A characteristic polynomial for the spin-3/2 XXZ model on a tetrahedron

The bonds ⟨ij⟩ are 1–2, 1–3, 1–4, 2–3, 2–4, 3–4. H = Σ J [Δ SᵢᶻSⱼᶻ − SᵢˣSⱼˣ − SᵢʸSⱼʸ], in the sector whose total Sᶻ is N below its maximum. Enclose the lowest eigenvalue E₀ for
  (a) N = 3; J = 4; Δ = −1/2
  (b) N = 3; J = 4; Δ = 1
  (c) N = 3; J = 4; Δ = 1/2
  (d) N = 3; J = 4; Δ = 2

Bounds are rounded outwards (lower ones down, upper ones up). Percentages come from the rounded numbers as printed.

(a) Label each site by its number m of steps down from Sᶻ = 3/2, and write each coefficient as ψ times the root of the product of the binomial coefficients C(3, m). No off-diagonal element is positive, so by Perron–Frobenius some ground state is nonnegative and has every symmetry. Up to the site permutations (1 2 3 4) and (1 2), the amplitudes (with their weights) are ψ₁ on 3000 (4), ψ₂ on 2100 (108), ψ₃ on 1110 (108). The weight w counts the configurations that share an amplitude, times that product. H is symmetric for the squared norm Σ wψ², and ⟨H⟩ = Σ wψ(Hψ)/Σ wψ². On the amplitudes, H acts as
  (Hψ)₁ = −54ψ₂
  (Hψ)₂ = −2ψ₁ − 24ψ₂ − 24ψ₃
  (Hψ)₃ = −24ψ₂ − 24ψ₃
The sums of the principal minors, size by size, are −24 − 24 = −48; −108; 2592. So q(x) = det(x − H) = x³ + 48x² − 108x − 2592.

Expand about a whole number just below the spectrum: q(−50 + u) = u³ − 102u² + 2592u − 2192. The roots u are real because H is Hermitian, and positive because the signs alternate. With cₖ the coefficient of uᵏ, Σ 1/u = −c₁/c₀ and Σ 1/u² = (c₁² − 2c₀c₂)/c₀², and each sum exceeds the term of the lowest root. Σ 1/u = 162/137 gives E₀ ≥ −49.1544 (Newton's step), and Σ 1/u² = (2592² − 2·2192·102)/2192² gives E₀ ≥ −50 + 2192/√6271296 ≥ −49.1247. The quotient of the sums is a weighted mean of the roots, so E₀ ≤ −50 + 2592·2192/6271296 ≤ −49.0940. The trial state ψ = (1, 1, 1) has Hψ = (−54, −50, −48) and ⟨H⟩ = (−216 − 5400 − 5184)/(4 + 108 + 108) = −540/11 ≤ −49.0909.

Hence −49.1247 ≤ E₀ ≤ −49.0940, a gap of 0.071% of the upper bound's depth below the best unsymmetrized configuration (at −6). Numerically (uncertified) E₀ ≈ −49.1244, so the upper bound has over 99% of the slack.

(b) Now
  (Hψ)₁ = −54ψ₂
  (Hψ)₂ = −2ψ₁ − 12ψ₂ − 24ψ₃
  (Hψ)₃ = −24ψ₂ − 6ψ₃
The minors add to −12 − 6 = −18; −108 − 504 = −612; 648. So q(x) = x³ + 18x² − 612x − 648 = (x − 18)(x² + 36x + 36). The lowest root is E₀ = −18 − 12√2 ≈ −34.9706.

(c) Now
  (Hψ)₁ = −54ψ₂
  (Hψ)₂ = −2ψ₁ − 16ψ₂ − 24ψ₃
  (Hψ)₃ = −24ψ₂ − 12ψ₃
The minors add to −16 − 12 = −28; −108 − 384 = −492; 1296. So q(x) = x³ + 28x² − 492x − 1296.

Now q(−40 + u) = u³ − 92u² + 2068u − 816. The roots u are real because H is Hermitian, and positive because the signs alternate. With cₖ the coefficient of uᵏ, Σ 1/u = −c₁/c₀ and Σ 1/u² = (c₁² − 2c₀c₂)/c₀², and each sum exceeds the term of the lowest root. Σ 1/u = 517/204 gives E₀ ≥ −39.6055, and Σ 1/u² = (2068² − 2·816·92)/816² gives E₀ ≥ −40 + 816/√4126480 ≥ −39.5984. Their quotient gives E₀ ≤ −40 + 2068·816/4126480 ≤ −39.5910. The trial state ψ = (8, 6, 5) has Hψ = (−324, −232, −204) and ⟨H⟩ = (−10368 − 150336 − 110160)/(256 + 3888 + 2700) ≤ −39.5768.

Hence −39.5984 ≤ E₀ ≤ −39.5910, a gap of 0.019% of the upper bound's depth below the best unsymmetrized configuration (at 0). Numerically E₀ ≈ −39.59827, so the upper bound has 98% of the slack.

(d) Now
  (Hψ)₁ = −54ψ₂
  (Hψ)₂ = −2ψ₁ − 4ψ₂ − 24ψ₃
  (Hψ)₃ = −24ψ₂ + 6ψ₃
The minors add to −4 + 6 = 2; −108 − 600 = −708; −648. So q(x) = x³ − 2x² − 708x + 648.

Now q(−27 + u) = u³ − 83u² + 1587u − 1377. Σ 1/u = 529/459 gives E₀ ≥ −26.1324, and Σ 1/u² = (1587² − 2·1377·83)/1377² gives E₀ ≥ −27 + 1377/√2289987 ≥ −26.0901. Their quotient gives E₀ ≤ −27 + 1587·1377/2289987 ≤ −26.0457. The trial state ψ = (8, 4, 3) has Hψ = (−216, −104, −78) and ⟨H⟩ = (−6912 − 44928 − 25272)/(256 + 1728 + 972) ≤ −26.0866.

Hence −26.0901 ≤ E₀ ≤ −26.0866, a gap of 0.013% of the trial energy's depth below the best unsymmetrized configuration (at 0). Numerically E₀ ≈ −26.08944, so the upper bound has 81% of the slack.